Eight neutrons in the 0h11/2 shell with a Gaussian force: bounds on the ground state

Eight neutrons occupy one j = 11/2 orbit, a finite basis of 12 states, as in the simplest model of ¹²⁸Sn on a ¹²⁰Sn core. In MeV,
H = −2 n₀ − 1.69 n₂ − 1.21 n₄ − 0.81 n₆ − 0.52 n₈ − 0.28 n₁₀,
where n_J counts the pairs of angular momentum J = 0, 2, …, 10. The pair energies come, scaled and rounded, from an attraction ∝ exp(−r²/μ²) that acts only in even partial waves, with μ = 2 in units of the oscillator length. Bound E, the lowest of the 33 levels with any total spin I.

After allowing for any numerical error, bounds are rounded outwards (lower ones down, upper ones up), and the certificate's collected terms down. Gaps and percentages come from the printed numbers.

⟨H⟩ depends only on the mean n_J ≥ 0, so minimizing it under any conditions that every state obeys bounds E from below. There are 8·7/2 = 28 pairs, so E ≥ 28·(−2) = −56. That minimum has n₀ = 28.

The square of the rank-k multipole operator (k = 1, …, 11) can't be negative. Recoupled into pairs, it is G_k = 8 + 2 Σ R_k(J) n_J ≥ 0, with R_k(J) = −12{11/2 11/2 J; 11/2 11/2 k} (a 6j symbol). The four holes form pairs too. In a channel of w = 2J + 1 states, reordering the operators counts h_J = n_J + w(1 − 2·8/12) ≥ 0 of them, so n₀ ≥ 1/3, n₂ ≥ 5/3, n₄ ≥ 3, n₆ ≥ 13/3, n₈ ≥ 17/3 and n₁₀ ≥ 7. With v particles unpaired (the seniority), the quasi-spin Casimir gives n₀ = (8 − v)(6 − v)/24. The levels divide into 1 with v = 0, 5 with v = 2 and 27 with v = 4, so n₀ ≤ 2.

Of these 18 inequalities the minimum violates twelve. Each step imposes the violated one that raises the bound most. Only the closest runners-up are named, and bounds come from the unrounded minima.
1. G₁ = 8 − (286 n₀ + 262 n₂ + 206 n₄ + 118 n₆ − 2 n₈ − 154 n₁₀)/143 is −48 there. Imposing G₁ ≥ 0 gives E ≥ −29.168, at n₀ = 62/5 and n₁₀ = 78/5. In its place, G₁₁ (which was −48) would give −31.127, G₃ (which was −48) would give −39.931 and n₁₀ ≥ 7 would give −43.960.
2. G₃ = 8 − (6006 n₀ + 3198 n₂ − 1058 n₄ − 2730 n₆ + 294 n₈ + 2574 n₁₀)/3003 is −30.2 there. Imposing G₃ ≥ 0 gives E ≥ −22.662, at n₀ = 34/7, n₆ ≈ 12.20 and n₁₀ = 186/17. In its place, G₁₁ (which was −17) would give −22.998, G₅ (which was −27) would give −25.753 and n₀ ≤ 2 would give −26.790.
3. Imposing n₈ ≥ 17/3 gives E ≥ −22.065, at n₀ ≈ 4.53, n₆ ≈ 9.56, n₈ = 17/3 and n₁₀ ≈ 8.24. In its place, G₁₁ (which was −2.3) would give −22.521.
4. G₉ = 8 − (646646 n₀ − 260338 n₂ + 35853 n₄ + 250705 n₆ + 53767 n₈ + 1859 n₁₀)/323323 is −9.5 there. Imposing G₉ ≥ 0 gives E ≥ −21.960, at n₀ ≈ 1.816, n₂ ≈ 3.738, n₆ ≈ 8.238, n₈ = 17/3 and n₁₀ ≈ 8.542. In its place, n₀ ≤ 2 would give −21.968.
5. G₅ = 8 − (14586 n₀ − 102 n₂ − 5695 n₄ + 4953 n₆ − 2445 n₈ + 4851 n₁₀)/7293 is −4.96 there. Imposing G₅ ≥ 0 gives E ≥ −21.950, at n₀ = 2, n₂ ≈ 1.74, n₄ ≈ 4.51, n₆ ≈ 5.04, n₈ = 17/3 and n₁₀ = 335/37. In its place, G₁₁ (which was −0.58) would give −21.950.
Now all 18 hold. For a certificate, subtract the conditions with rounded multipliers, collect terms, and give all 28 pairs the lowest coefficient:
H ≥ H − 0.4727 G₁ − 0.2132 G₃ − 0.09996 h₈ − 0.009639 G₉ − 0.002147 G₅
≥ −5.01505 − 0.60463 n₀ − 0.60469 n₂ − 0.60477 n₄ − 0.60483 n₆ − 0.60482 n₈ − 0.60484 n₁₀
≥ −5.01505 − 28·0.60484 ≥ −21.951. The unrounded certificate, which isn't printed, proves the stronger −21.950.
Leaving out one group at a time, the linear program falls to −26.187 without the odd-rank G_k and to −22.143 without the hole pairs, and can spare seniority or the even-rank G_k.

Trial states in this sector bound E from above. The one of seniority 0, with n_J ≈ 2.00, 2.00, 3.60, 5.20, 6.80, 8.40, gives E ≤ −21.835. The best vector in 33 determinants (10 ms), with n_J ≈ 1.96, 1.89, 4.05, 5.11, 6.33, 8.66, gives E ≤ −21.8612. The best vector's excess of 0.0898 MeV over −21.951 comes from the certificate's terms (multiplier times value in the unrounded state), led by 0.09996·0.667 for h₈ (74%) and 0.2132·0.0944 for G₃ (22%).

For O of the form a†a†a† (T1) or a†a†a (T2), the three-body terms of O†O + OO† ≥ 0 cancel, which leaves 28 matrix conditions on the n_J, of size ≤ 6. Step 5 violates twelve, above all T2 at rank 5/2. That one implies −99 n₀ + 20 n₂ + 79 n₄ − 16 n₆ + 129 n₈ − 99 n₁₀ ≥ 0, where step 5 has −53, and this cut alone gives −21.941. With all 28, a minimum (uncertified) has n_J ≈ 1.95, 1.88, 4.14, 5.08, 6.24, 8.72.
conditions | E ≥ | gap | time
sum rules | −56.000 | 1629% | <1 ms
linear program | −21.950 | 4.2% | 2 ms
+ T1 | −21.950 | 4.2% | 20 ms
+ T2 | −21.8681 | 0.33% | 60 ms
Gaps to the upper bound are shares of the 2.0957 MeV of binding below −19.7655, the mean energy of all states. So −21.8681 ≤ E ≤ −21.8612 MeV, with the lower bound from the T2 row, whose own certificate isn't printed.

At fixed I, Σ J(J + 1) n_J is fixed too, and each spin gets its own two lower bounds and upper bound. Here are eight of them.
I | levels | linear program | + T1, T2 | E ≤
0 | 2 | −21.95 | −21.87 | −21.86
2 | 3 | −21.84 | −21.68 | −21.58
3 | 1 | −21.74 | −21.51 | −20.69
4 | 4 | −21.66 | −21.50 | −21.29
5 | 2 | −21.50 | −21.29 | −20.67
6 | 4 | −21.37 | −21.21 | −20.89
7 | 2 | −21.16 | −20.96 | −20.40
8 | 4 | −20.98 | −20.79 | −20.57
The ground state lies at or below −21.86. Run on all 15 possible spins, listed or not, the linear program proves that it has I = 0, the least bound among the rest being −21.84 at I = 2.